Bounds on the charge gap of acrylamide in the Hubbard model

The molecule is C₃H₅NO, with the SMILES C=CC(N)=O. Its five heavy atoms, numbered in that order, have one π orbital each, and the four bonds are 1–2–3–4 and 3–5. The Hamiltonian is H = −t Σ hᵢⱼ + Σ εᵢnᵢ + U Σ nᵢ↑nᵢ↓, where hᵢⱼ = Σσ (c†ᵢσ cⱼσ + h.c.) hops along a bond. Here t = 1 and U = 1.5, so energies are in units of t. The site energy εᵢ is −2.25 on nitrogen 4, −1 on oxygen 5, and 0 elsewhere.

E(N) is the lowest energy of this finite lattice model with N π electrons and any spin. We bound Δ = E(7) + E(5) − 2E(6), the model's ionization energy less its electron affinity.

Bounds are rounded outwards (lower ones down, upper ones up). Differences and percentages come from the printed numbers.

The Hückel levels are −2.7965, −1.5432, −1, 0.4629 and 1.6268, so six free electrons close a shell below a gap of 1.4629. Atom by atom, the frontier orbitals are (0.58, 0.58, 0, 0, −0.58) at −1 and (0.67, −0.31, −0.53, 0.20, 0.36) at 0.4629.

energy | N = 5 | N = 6 | N = 7 | second difference
free electrons | −9.6794 | −10.6794 | −10.2165 | 1.4629
least interaction energy | 0 | 1.5 | 3 | 0
best determinant found (upper bounds) | −7.571 | −7.634 | −6.439 | 1.258
numerical eigenvector (upper bounds) | −7.685 | −7.808 | −6.521 | 1.410

The numerical eigenvectors have spins 1/2, 0 and 1/2. To prove Δ > 0, lower bounds on E(5) and E(7) must add up to more than 2×(−7.808) = −15.616. For each N we minimize ⟨H⟩ over moments for which ⟨A†B⟩ is a positive semidefinite matrix and ⟨A†(Σnᵢ − N)⟩ = 0, and verify the dual solution in interval arithmetic. For N = 5 and 7 every multiplet has a member with total Sᶻ = ½, so that is fixed too. Rung 0 draws A and B from 1, cᵢσ, nᵢ, nᵢ↑nᵢ↓, cᵢ↑cᵢ↓ and the spins Sᵢ, and each later rung adds a family, all together with adjoints, spin-rotated images and i ↔ j.

rung | added | most moments | seconds | E(5) ≥ | E(6) ≥ | E(7) ≥ | Δ ≥ | Δ ≤
0 | – | 145 | 0.3 | −8.577 | −8.866 | −7.212 | −0.173 | 3.526
1 | nᵢ↓cᵢ↑ on the 5 atoms | 205 | 0.4 | −7.792 | −7.851 | −6.577 | 1.247 | 1.496
2 | Sᶻᵢcⱼ↑ + S⁻ᵢcⱼ↓ on the 4 bonds | 353 | 0.9 | −7.712 | −7.823 | −6.535 | 1.369 | 1.440
3 | Sᶻᵢcₖ↑ + S⁻ᵢcₖ↓ on the 4 pairs i, k two bonds apart | 580 | 2.4 | −7.701 | −7.813 | −6.529 | 1.386 | 1.420
4 | nᵢcⱼ↑ on the 4 bonds | 797 | 4.9 | −7.691 | −7.810 | −6.522 | 1.403 | 1.414
5 | c†ⱼ↓cᵢ↑cᵢ↓ on the 4 bonds | 1046 | 7.7 | −7.688 | −7.809 | −6.522 | 1.406 | 1.412

Rung 1 is the first to prove Δ > 0. By the last, six electrons are favoured over both 5 and 7 for every chemical potential between −7.808 + 7.688 = −0.120 and −6.522 + 7.808 = 1.286. Rung 2 shows that the determinants' 1.258 is too low. The last brackets on the three energies are 0.003, 0.001 and 0.001 wide, which makes that on Δ 0.006 wide, or 0.43% of the trial states' |Δ|.

Rung 5 gives these bounds when it is told less about the sector.

rung 5 with | E(5) ≥ | E(6) ≥ | E(7) ≥ | Δ ≥ | Δ ≤
no condition on Sᶻ | −7.695 | −7.809 | −6.524 | 1.397 | 1.412
only ⟨Σnᵢ⟩ = N | −7.695 | −7.809 | −6.525 | 1.396 | 1.412

These are some of the last rung's uncertified moments, with the trial states' in brackets.

moment | N = 5 | N = 6 | N = 7
⟨n₁⟩ | 0.730 (0.730) | 0.932 (0.932) | 1.202 (1.202)
⟨n₂⟩ | 0.865 (0.866) | 0.992 (0.992) | 1.178 (1.178)
⟨n₃⟩ | 0.702 (0.702) | 0.814 (0.814) | 1.031 (1.031)
⟨n₄⟩ | 1.703 (1.703) | 1.830 (1.830) | 1.896 (1.896)
⟨n₅⟩ | 1.000 (0.999) | 1.433 (1.433) | 1.693 (1.693)
Σ⟨nᵢ↑nᵢ↓⟩ | 1.126 (1.128) | 1.751 (1.752) | 2.385 (2.385)